Stability against breakup of a biexciton with hole mass 2 and electron mass 1

Four point charges move in continuous three-dimensional space, with H = Σ pᵢ²/2mᵢ + Σᵢ<ⱼ qᵢqⱼ/rᵢⱼ and ħ = 1. Particles 1 to 4 have charges +1, +1, −1, −1 and masses 2, 2, 1, 1. E is the bottom of the spectrum, at zero total momentum, with identical particles symmetric in space. Labels such as 13 name groups of particles. Is there a bound state, and by how much?

All bounds are rounded outwards (lower ones down, upper ones up), with T and the required −V rounded up. Percentages come from the printed numbers and, except the first trial function's, are rounded down.

By the HVZ theorem the continuum starts at the lowest breakup into two fragments. A trial energy proves binding only against lower bounds on those. A fragment with no attraction counts as 0, and a pair with attraction −g/r and ν = 1/mᵢ + 1/mⱼ has −g²/(2ν). Triples are bounded below by a verified local energy (Barta) or by their pairs. Upper bounds come from Gaussians or from their own breakups. Rounded outwards:
13, 14, 23, 24: g = 1, ν = 1.5, energy [−0.33334, −0.33333]
123, 124: [−0.35441, −0.35268], at least 5.8% below its pair 13
134, 234: [−0.35044, −0.34837], at least 4.5% below its pair 13

The breakups, up to symmetry, are:
fragments | their charges | energy
13 + 24 | 0, 0 | [−0.66668, −0.66666]
123 + 4 | +1, −1 | [−0.35441, −0.35268]
134 + 2 | −1, +1 | [−0.35044, −0.34837]
12 + 34 | +2, −2 | 0
The lowest is 13 + 24.

A first trial function is exp(−Σ aᵢⱼrᵢⱼ²), with a₁₃ = a₁₄ = a₂₃ = a₂₄ = 0.054 and the rest zero. Its kinetic energy is (3/2)Σaν ≈ (3/2)(4 × 0.054 × 1.5) ≈ 0.486. Each ⟨1/r⟩ is √(8/(πΩ)), where Ω is the pair's resistance in a network of conductances aᵢⱼ: Ω₁₂ = 18.52, Ω₁₃ = Ω₁₄ = Ω₂₃ = Ω₂₄ = 13.89, Ω₃₄ = 18.52. The potential energy is 0.3708 − 4 × 0.4282 + 0.3708 ≈ −0.971. The total, about −0.485, is 27% short of −0.66668.

Sums of such Gaussians, symmetrized and with every aᵢⱼ locally optimized as a random search adds terms, under a growing cap on their widths, give in ball arithmetic the upper bounds U. Margins are relative, and rounded down.
Gaussians | U | margin below −0.66668 | seconds
1 | −0.611 | −8.36% | 0.03
3 | −0.667 | 0.0479% | 0.1
8 | −0.686 | 2.89% | 0.3
20 | −0.69074 | 3.60% | 1.1
60 | −0.69140 | 3.70% | 2.8
200 | −0.69143 | 3.71% | 14

U first passes −0.66668 with three Gaussians. The system is bound, by at least 0.0247. A separate comparison with the clamped-nuclei curve of H₂ gives E ≥ −0.7602, so the binding energy is at most 0.0936.

In the last trial state (⟨1/r⟩ is rounded so as to raise the energy, and ⟨r⟩ is uncertified):
pairs | qᵢqⱼ | ⟨1/r⟩ | ⟨r⟩ | ⟨r⟩ of the pair alone
12 | +1 | 0.30970 | 4.19 | –
13, 14, 23, 24 | −1 | 0.49763 | 3.26 | 2.25
34 | +1 | 0.29797 | 4.45 | –
Its potential energy is thus V ≤ −1.3828, and its kinetic energy is found to be T ≤ 0.24020/m₁ + 0.24020/m₂ + 0.22563/m₃ + 0.22563/m₄. For other masses the same state, best dilated, gives E ≤ −V²/(4T). That proves binding if it's below each breakup whose fragments don't have opposite charges, since a 1/r tail binds any that do. For example:
change | T | E ≤ | those breakups ≥ | verdict
m₁ × 0.8 | 0.72149 | −0.6625 | −0.6411 (13 + 24) | bound
m₁ × 1.25 | 0.66744 | −0.7162 | −0.6905 (13 + 24) | bound
m₃ × 0.8 | 0.74787 | −0.6391 | −0.6191 (13 + 24) | bound
m₃ × 1.25 | 0.64634 | −0.7396 | −0.7180 (13 + 24) | bound
m₁ and m₂ × 0.8 | 0.75151 | −0.6360 | −0.6154 (13 + 24) | bound
m₁ and m₂ × 1.25 | 0.64342 | −0.7429 | −0.7143 (13 + 24) | bound
m₃ and m₄ × 0.8 | 0.80428 | −0.5943 | −0.5715 (13 + 24) | bound
m₃ and m₄ × 1.25 | 0.60121 | −0.7951 | −0.7693 (13 + 24) | bound
At the original masses it's enough that −V ≥ 1.3580 > √(4 × 0.69146 × 0.66668). The repulsions add up to at most 0.6077 and can only raise thresholds, so they could all be 4.0% stronger.

Suppose that only one level of the trial state's symmetry lay below ρ = −0.66668, which isn't proved. With the state's variance of 0.00337 and ρ − U ≥ 0.0247, Temple's inequality would give E ≥ −0.69143731 − 0.00337/0.0247 ≥ −0.828, no better than −0.7602. A further calculation, which weights the residual by the inverse kinetic energy (Lehmann and Goerisch), would give −0.6914926. Without the hypothesis, this shows only that some level lies between that value and ρ.